Zero-point energy of TeBr₂ with the exact kinetic energy

In TeBr₂, let ρ₁ and ρ₂ be the vectors from the central Te to the two Br atoms, in units of 2.512 Å, and θ the angle between them. Put uᵢ = 1/|ρᵢ|, zᵢ = 1 − uᵢ and d = cos θ + 0.197. With the commonest isotopes and the centre of mass removed, in cm⁻¹,

H = −0.03385(∇₁² + ∇₂²) − (0.1434∇₁ + 0.1434∇₂)² + V₁ + V₂ + 0.03385(u₁² + u₂²)(247000d² + 92000d³) + W,
Vᵢ = 281000zᵢ² − 454000zᵢ³ + 30000000zᵢ⁶,
W = 51000z₁z₂ − 1400(z₁u₁d + z₂u₂d).

The potential was fitted to B3LYP/def2-TZVPP gradients near equilibrium, except for the sixth powers, which were added to keep each Vᵢ above most of its quadratic term. The rounded numbers define H. Bound the lowest of its levels E₀ ≤ E₁ ≤ … with zero angular momentum and no exchange symmetry imposed. All claims are about this model, not about experiment.

Bounds, including any figure marked "at least", are rounded outwards (lower ones down, upper ones up), and the coefficients of inequalities in the safe direction. Gaps and percentages come from the printed bounds.

Three steps lead to a solvable operator below H. The term with the sum of gradients is the central Te atom's kinetic energy, which is nonnegative and is dropped. By Sturm's theorem Vᵢ ≥ 227000zᵢ². And completing squares, 51000z₁z₂ ≥ −25500(z₁² + z₂²) and −1400zᵢuᵢd ≥ −1600zᵢ² − 9100·0.03385uᵢ²d².

At zero angular momentum ψ depends only on the lengths ρᵢ and on c = cos θ, and on ρ₁ρ₂ψ each −∇ᵢ² acts as −∂²/∂ρᵢ² + uᵢ²L², with L² = −∂_c(1 − c²)∂_c. What is left therefore separates, since both bonds see the same angular operator L² + 237900d² + 92000d³. Its lowest levels λ are at least 477.29, 1431.78 and 2384.37, as found in Legendre polynomials with the potential among high degrees replaced by its minimum.

Each bond is then a Kratzer problem k(−∂²/∂ρ² + λu²) + Dz², with levels D(1 − g/n²) for g = D/k and n = v + ½ + √(g + λ + ¼), v = 0, 1, …. For Te–Br, k = 0.03385 and D = 227000 − 25500 − 1600 = 199900, so g ≈ 5905470 and the lowest has n − √g ≈ 0.598253 and an energy of at least 98.38. Adding the two bonds' energies at the same λ, for quanta (v₁, v₂, angular), gives E₀ ≥ 196.76 from (0, 0, 0), E₁ ≥ 261.32 from (0, 0, 1), E₂ ≥ 325.74 from (0, 0, 2) and E₃ ≥ 361.06 from (0, 1, 0) (600 ms).

That bound on E₀ is 90.1 under the best upper bound below, or 31% of E₀. In the best trial state below (uncertified), the central atom's kinetic energy accounts for 51.4 of it, the lowered stretching curves for 23.4 and the cross terms for 11.7; the other 3.6 is gained by relaxing the state.

Temple's inequality needs a bound on E₁ above E₀ ≈ 286.9, and 261.32 is below it. Call the separable operator H₀. The levels of H₀ + t(H − H₀) rise with t, so a lower bound at one t holds at all larger t, and for H. If at some t a level's Ritz value is under the known bound on the next, Lehmann's method bounds that level and all lower ones from below. Starting from the separable state (0, 0, 2), with 520 functions (28 s):

t | known | Ritz value of the level beneath, at this t | new bounds
0.56 | E₂ ≥ 325.74 | 322.9 | E₁ ≥ 322.8

Now take ρ₁^2273.4 exp(−2272ρ₁) ρ₂^2273.4 exp(−2272ρ₂) (1 − cos θ)^222(1 + cos θ)^149 times a polynomial in ρ₁, ρ₂ and cos θ. All integrals are rational multiples of its norm (4.0 s). The Ritz energy ε is an upper bound, and with E₁ ≥ 322.8 and the variance σ², Temple's lower bound is ε − σ²/(322.8 − ε), provided that the denominator is positive.

degree | functions | ε | σ² | Temple's bound | gap/E₀
0 | 1 | 290.3 | 1193 | 253.5 | 13%
2 | 10 | 287.1 | 80.58 | 284.7 | 0.84%
4 | 35 | 286.89 | 3.697 | 286.77 | 0.042%
6 | 84 | 286.8782 | 0.1210 | 286.8747 | 0.0012%
8 | 165 | 286.878058 | 0.003319 | 286.877965 | 3.2×10⁻⁵%
10 | 286 | 286.878056 | 8.805×10⁻⁵ | 286.878052 | 1.4×10⁻⁶%

So 286.878052 ≤ E₀ ≤ 286.878056 for TeBr₂. The harmonic frequencies of this H are 250.313, 244.440 and 79.902, and half their sum, 287.3275, is too high by at least 0.44. The best state has ⟨zᵢ⟩ = 0.000958 and ⟨d⟩ = −0.00064, uncertified.

Gaps and ratios use the printed bounds unless stated. Intermediate decimals and uncertified values are each rounded from full precision, but the half sum and the gain from relaxing use the printed ones. The final lower bound is the row of degree 10.